Is there a gap in a qubit chain with the moves 0111 ↔ 1011 and 1101 ↔ 1110?

Each site of an infinite chain has the states |0⟩, |1⟩, and H = Σhᵢ, where hᵢ acts on 4 consecutive sites as 3P₁ + 2P₂ + P₃, with orthogonal projectors on
P₁: 2|0111⟩ − 3|1011⟩
P₂: 3|1101⟩ − |1110⟩
P₃: the span of |1000⟩, |1001⟩, |1010⟩
Bound Δ, the infimum of the positive spectrum over all finite defects and domain walls between zero-energy states.

All bounds are rounded outwards (lower ones down, upper ones up). The percentage width comes from the printed bounds, as does the percentage after “at least”, which is rounded down.

The moves conserve the count N(1). Up to period 3, the repeating patterns on which no term acts are 0 and 1.

Upper bounds. H maps a finite defect in such patterns only to other shapes and positions of it, and any positive level among these is at least Δ (z is the Bloch phase per step, tried at ±1). A search of hundreds of defects for low levels gave these examples:
- …000 111 000…, …000 1011 000… and …000 1101 000… form a closed class, which stays in place. On it 65H = [[138,−90,−39], [−90,200,0], [−39,0,247]]. Here the lowest level is at most 1.048, a root of 65x³ − 585x² + 1561x − 1068.
- …111 0 111… only hops, in steps of 1. On it 65H = 325 − 129z − 129z⁻¹. At z = 1 this is 67/65.
- …000 1 000… cannot move. On it H = 1.
- …000 111… reaches more than 1000 shapes. Keeping 3, 10, 40, 200, 1000 of them, always adding the narrowest neighbour (widths up to 3, 6, 8, 10, 12), and minimizing ⟨H²⟩/⟨H⟩, which ignores zero modes, gives Δ ≤ 0.610, 0.131, 0.1181, 0.11728, 0.11723.

On 5 sites, h₁+h₂ splits the strings on which it acts into connected classes:
00111 01011: [[12,−18], [−18,27]]/13, eigenvalues 0, 3
01000 (and 10 more with this spectrum): 1
01101 01110 10110: [[117,−39,0], [−39,73,−90], [0,−90,135]]/65, characteristic polynomial x(65x² − 325x + 378), eigenvalues 0, 1.84, 3.16
01111 10111 11011 11101 11110: [[60,−90,0,0,0], [−90,195,−90,0,0], [0,−90,252,−39,0], [0,0,−39,130,−39], [0,0,0,−39,13]]/65, eigenvalues 0, 0.120, 1.93, 2.81, 5.14
11010 11100: [[14,−3], [−3,1]]/5, characteristic polynomial 5x² − 15x + 1, eigenvalues (15 − √205)/10, (15 + √205)/10

On 7 sites, h₁+h₂+h₃+h₄ has these lowest classes:
0001000 (and 36 more with this spectrum): 1
the 15 strings connected to 0001111: eigenvalues 0.0790, 0.135, 0.181, 1.01, …
0011010 0011100 0101100: [[182,−39,0], [−39,73,−90], [0,−90,135]]/65, characteristic polynomial 65x³ − 390x² + 586x − 27, eigenvalues 0.0476, 2.62, 3.33
the 18 strings connected to 0011111: eigenvalues 0.0695, 0.105, 0.134, 1.01, …
0100111 0101011 (and 1 more with this spectrum): [[25,−18], [−18,40]]/13, eigenvalues 1, 4
0110100 0111000 1011000 (and 2 more with this spectrum): [[182,−39,0], [−39,138,−90], [0,−90,200]]/65, characteristic polynomial (x − 1)(65x² − 455x + 768), eigenvalues 1, 2.84, 4.16
0111111 1011111 1101111 1110111 1111011 1111101 1111110: [[60,−90,0,0,0,0,0], [−90,195,−90,0,0,0,0], [0,−90,312,−129,0,0,0], [0,0,−129,325,−129,0,0], [0,0,0,−129,265,−39,0], [0,0,0,0,−39,130,−39], [0,0,0,0,0,−39,13]]/65, eigenvalues 0.00752, 0.113, 1.58, 2.23, …
1100111 1101011 1110011: [[125,−90,0], [−90,317,−39], [0,−39,78]]/65, characteristic polynomial (x − 1)(65x² − 455x + 537), eigenvalues 1, 1.50, 5.50

Lower bounds. Let εₘ be the least nonzero level of m consecutive terms with open ends. Terms more than 3 apart commute, so their products are ≥ 0, and ‖h‖ ≤ 3. Squaring the block and adding its translates, as Knabe did, then gives Δ ≥ (mεₘ − 3² × 3)/(m − 3), which no length below makes positive. More flexibly, a semidefinite program makes Σᵢⱼhᵢhⱼ/(m − |i − j|) − γΣhᵢ/m + Y⊗1 − 1⊗Y ≥ 0 on the block, where Y acts on the excited states of m − 1 terms, within each class of strings that they connect. Over all translates Y cancels and only distant products are missing, so H² ≥ γH and Δ ≥ γ.
m | largest matrix | εₘ ≥ | in the class of | unknowns in Y | γ | seconds
4 | 18 | 0.00752 | 0111111 | 120 | 0.103 | 0.4
5 | 40 | 0.00790 | 01111111 | 417 | 0.1158 | 0.8
6 | 80 | 0.00800 | 011111111 | 1672 | 0.11704 | 4
7 | 177 | 0.00802 | 0111111111 | – | not run | 0.1
8 | 333 | 0.00803 | 01111111111 | – | not run | 0.4

What mattered at m = 6. Each version of that inequality is limited by a worst block state (uncertified), whose products at distance 0, 1, … add up to about the best γ, in units of its energy. With Y = 0 it has <1, 1, 2, 8, 44, 45% of its energy on successive terms, whereas Y forces equal shares.
version | % of its energy in the leading parts of h | products by distance | γ
Y = 0 | P₁: 60, P₂: 40 | 2.602, −2.282, −1.134, 0.183, ≈0, ≈0 | none
no products beyond distance 3 | P₁: 54, P₂: 46, the rest: <1 | 2.540, −2.833, 0.545, −0.147 | 0.104
full | P₁: 54, P₂: 46, the rest: <1 | 2.542, −2.828, 0.531, −0.138, 0.009, 0.001 | 0.11704

So 0.11704 ≤ Δ ≤ 0.11723, a width of 0.16% of the upper bound. The level ε₈ ≤ 0.00804, with ≈0, ≈0, <1, <1, 1, 5, 50, 44% of its energy on successive terms, lies at least 93% below Δ: the ends put it inside the bulk gap.